The Hartree–Fock weight in sydnone, from energy moments

Sydnone, C₂H₂N₂O₂, is the planar ring O–N–NH–CH–C(O), numbered 1 to 5 in that order, with O6 on C5. The ring atoms lie on a circle in the yz plane, with z pointing from its centre to O1 and numbers increasing from +z towards +y, and outside bonds are radial. It has O1–N2 = 1.35, N2–N3 = 1.29, N3–C4 = 1.34, C4–C5 = 1.45, C5–O1 = 1.41, C5–O6 = 1.20, N–H = 1.01 and C–H = 1.09 Å. Ĥ is the Coulomb Hamiltonian of 8 π electrons (36 more are frozen) in 6 orbitals: π₁² π₂² π₃² π₄² of Hartree–Fock (RHF) in cc-pVDZ, and the 2 virtual π combinations closest to the STO-3G space. Its rounded integrals define a finite-basis problem, not the continuum one. Energies are in mEh, with totals counted from E(RHF) = −335.411 Eh. The Fock levels are π₁ −725 (32% on O1), π₂ −573 (38% on N3), π₃ −521 (41% on O6), π₄ −320 (42% on C4), π₅ 133 (35% on N2) and π₆ 311 (52% on C5). Percentages are uncertified weights of orbitals on atoms and, below, of vectors in excitations i → a of the RHF determinant (only the largest are listed).

ψ is the lowest of 105 ¹A′ states (in Cs), with energy E₀. Bound w = |⟨Φ|ψ⟩|², for the RHF determinant Φ, from its Lanczos coefficients a_k (diagonal) and b_k, which encode its energy moments, and a sharp floor under the second level. Bounds are rounded outwards. Widths are taken from the printed bounds; other table entries, intermediate steps and diagnostics use unrounded values.

As exceptions, (V/D)², the share of the variance and the share of the slack come from the printed numbers.

The second ¹A′ level (72% π₄ → π₅), rounded down, is β = 187. A verified Cholesky factorization of Ĥ − β plus a rank-one term proves that only ψ lies below it (this step needs the whole matrix, and is not timed below). So w is Φ's whole weight below 187. These are the heaviest excitations in ψ, each with the norm V and mean energy D of its part of ĤΦ, and the first-order weight (V/D)² (all uncertified):
excitation | coupling V | energy D | (V/D)² | weight in ψ
π₄² → π₅² | 98 | 497 | 0.039 | 0.033
π₃ π₄ → π₅ π₆ | 57 | 846 | 0.0045 | 0.0059
π₂² → π₅² | 75 | 927 | 0.0065 | 0.0051
π₃² → π₆² | 73 | 1135 | 0.0041 | 0.0039
π₄² → π₆² | 62 | 892 | 0.0048 | 0.0035

Their V² make up 51% of the variance, b₁² = 232.50². With a₁ = 0, Cantelli's inequality gives w ≥ 187²/(187² + 232.50²) ≈ 0.392. Next, a₂ = 940.92, so the Ritz values are 470.46 ∓ √(470.46² + 232.50²) = −54.32 and 995.24. As E₀ is below the first, averaging (Ĥ − 995.24)² in Φ gives w ≤ (232.50² + 995.24²)/1049.56² ≈ 0.949 (Gauss). For the other side, the pivots of the Lanczos matrix minus β start from d₁ = −187, with d₂ = 940.92 − 187 + 232.50²/187 = 1043.0. Closing the chain with a* = β + b₂²/d₂ = 187 + 384.72²/1043.0 = 328.9 makes β an eigenvalue, with the levels −81.6, 187 and 1164.5 (Gauss–Radau) and the lowest eigenvector (1, −0.3512, 0.3291). No spectrum with these moments has less weight below β (Chebyshev–Markov–Stieltjes), so w ≥ 1/(1 + 0.3512² + 0.3291²) ≈ 0.811.

Repeating this for 9 steps (0.4 ms to find a_k and b_k), the lowest levels also enclose E₀ (Lehmann, Ritz). The last column uses the uncertified w = 0.91953:
k | a_k | b_k | d_k | a* | E₀ ≥ | E₀ ≤ | w ≥ | w ≤ | width/(1 − w)
1 | 0 | 233 | −187 | −102 | −289.1 | 0 | 0.392 | 1 | 7.6
2 | 941 | 385 | 1043 | 329 | −81.7 | −54.3 | 0.811 | 0.949 | 1.7
3 | 1380 | 736 | 1051 | 702 | −66.9 | −60.1 | 0.888 | 0.934 | 0.57
4 | 1627 | 697 | 925 | 712 | −63.9 | −62.0 | 0.909 | 0.925 | 0.20
5 | 1788 | 792 | 1076 | 770 | −63.06 | −62.54 | 0.9167 | 0.9219 | 0.065
6 | 1523 | 620 | 754 | 697 | −62.87 | −62.72 | 0.9187 | 0.9205 | 0.022
7 | 1368 | 624 | 671 | 768 | −62.821 | −62.780 | 0.91932 | 0.91990 | 0.0072
8 | 1460 | 702 | 692 | 898 | −62.810 | −62.796 | 0.91947 | 0.91969 | 0.0027
9 | 1512 | 765 | 613 | 1142 | −62.8068 | −62.8024 | 0.919516 | 0.919597 | 0.0010

At k = 3, 69% of the slack is in the lower bound, whose spectrum puts 0.062 at 187. The true second level has 0.0037, and the heaviest excited levels have 0.013 at 365 (33% π₂ → π₅), 0.0099 at 552 (21% π₁ → π₆) and 0.0068 at 636 (17% π₁ → π₅), uncertified. Lowering β to 62 or −13 would leave w ≥ 0.797 or 0.457. Knowing E₀ = −62.81 would give Eckart's w ≥ 187/249.81 ≈ 0.748, and Gordon's w ≤ 1/(1 + (62.81/232.50)²) ≈ 0.932, and then [0.901, 0.924] at k = 2, [0.9148, 0.9207] at k = 3 and [0.9183, 0.9200] at k = 4.